Zero-point energy of ¹¹⁵In¹²C from local energies

The ⁴Σ⁻ state of ¹¹⁵In¹²C, not rotating and with electron spin ignored, is modelled in cm⁻¹ on the whole line by

H = −2.622 d²/dx² + V, V = 22850y² − 1300y³ + 1500y⁴, y = 1 − e⁻ˣ < 1.

Here x = 1.3(r − 2.201) for a bond length r in Å, and the reduced mass 10.865 u gives the kinetic coefficient K = 2.622. V was fitted to CCSD(T)/def2-TZVPP energies from 1.94 to 2.71 Å (rms error 1 cm⁻¹ about its unrounded minimum) and made to keep a single well outside that range; the rounded numbers define H.

Enclose the lowest eigenvalue E₀, and test the spectroscopic formulas for ¹¹⁵In¹²C against it. All claims are about this model, not about experiment.

Bounds, including any figure marked "at least", are rounded outwards (lower ones down, upper ones up). Slacks and percentages come from the printed numbers.

Expanding, V = 22850(x² − 1.057x³ + 0.7343x⁴ + …). Perturbation theory then gives levels Y₀₀ + ωₑ(v + ½) − ωₑxₑ(v + ½)², with ωₑ = 2√(2.622·22850) = 489.541418, ωₑxₑ = 2.603488 and Dunham's constant Y₀₀ = 0.081336.

A Morse curve D(y − η)² has levels (2v + 1)√(KD)(1 − η) − K(v + ½)². With D = 22568 and η = 0, V minus that curve is about 282y² − 1300y³ + 1500y⁴, which is at least 0 (lowest at y = 0.000). So

E₀ ≥ √(2.622·22568) − 2.622/4 ≥ 242.60.

For A = d/dx + W(y), H = K A†A + U with U = V − KW² + K(1 − y)dW/dy, so E₀ ≥ min U. A linear W repeats the Morse comparison. A term wy² in W would cancel the −1300y³ at w ≈ −2.65, and keeps U bounded below for |w| < √(1500/2.622) = 23.9. Take

W = −0.5284 + 93.4y − 2.65y²,
U ≈ 244.1627 + 0.01342y − 16.62y² − 2.058y³ + 1482y⁴.

U has minima 244.1160 at y = −0.075 and 244.1162 at y = 0.075, so E₀ ≥ 244.115. That removes 95% of the Morse bound's slack. It is still 0.085 under the best upper bound below, 244.2004658. In an uncertified grid solution the discarded K⟨A†A⟩ accounts for 7.8×10⁻⁵ cm⁻¹, and the rest is the mean of U above the bound.

From above, take φ = exp(−92.96x − 93.5e⁻ˣ). Integrating by parts, 187⟨yⁿ⁺¹⟩ = (1.08 − n)⟨yⁿ⟩ + n⟨yⁿ⁻¹⟩, so ⟨y⟩ = 0.005775, ⟨y²⟩ = 0.0053500643, ⟨y³⟩ = 3.545×10⁻⁵ and ⟨y⁴⟩ = 8.5466×10⁻⁵. The kinetic energy is 2.622·92.96/2, and

E₀ ≤ ⟨H⟩ ≈ 121.87056 + 122.24897 − 0.04608 + 0.12820, at most 244.2017.

The local energy Hφ/φ ≈ 244.392 + 19.61y − 72.18y² − 1300y³ + 1500y⁴ has variance σ² = 1.7581. Also V ≥ 22590(y − 0.0003)² − 1, which puts E₁ above 723. Temple's inequality, E₀ ≥ ⟨H⟩ − σ²/(E₁ − ⟨H⟩), then lowers ⟨H⟩ by 1.7581/(723 − 244.2017) ≈ 0.00367, to E₀ ≥ 244.1979.

Now multiply φ by a polynomial F(y). Any positive ψ gives Barta's bound E₀ ≥ min Hψ/ψ, which is the factorization with W = −ψ′/ψ; a linear program chooses F for it. Temple's bound uses the F of lowest energy (Ritz's). Each slack is the distance below 244.2004658, relative to the anharmonic shift |E₀ − ωₑ/2| = 0.570.

degree ≤ | Barta | slack | Temple | slack | Ritz (upper) | time
0 | 136.30 | 18900% | 244.1979 | 0.45% | 244.2017 | 200 ms
2 | 238.46 | 1010% | 244.1979 | 0.45% | 244.2017 | 400 ms
4 | 244.146 | 9.6% | 244.2004656 | 3.5×10⁻⁵% | 244.2004658 | 500 ms
6 | 244.200403 | 0.011% | 244.2004657 | 1.8×10⁻⁵% | 244.2004658 | 800 ms
8 | 244.2004575 | 0.0015% | 244.2004657 | 1.8×10⁻⁵% | 244.2004658 | 1.1 s

Barta's certificate for degree ≤ 4 is F = 1 − 0.0117y + 0.043y² + 0.912y³ + 0.41y⁴. Its local energy dips to 244.1465 at y = −0.071 and 244.1461 at y = 0.069, while φ has an rms width of 0.073 in y. Sturm's theorem shows that neither F nor (H − 244.146)(Fφ)/φ has a root with y ≤ 1.

Barta's bound passes Temple's for φ alone at degree 6. For ¹¹⁵In¹²C the best enclosure is 244.2004657 ≤ E₀ ≤ 244.2004658 cm⁻¹. Hence ωₑ/2 = 244.771 is too high by at least 0.57, ωₑ/2 − ωₑxₑ/4 = 244.1198 is too low by at least 0.080 and ωₑ/2 − ωₑxₑ/4 + Y₀₀ = 244.201173 is too high by at least 0.00070.

Gaps and ratios use the printed bounds unless stated. Intermediate decimals and uncertified values are each rounded from full precision. The final lower bound is the table's at degree 6, and the worked certificates are lower rungs.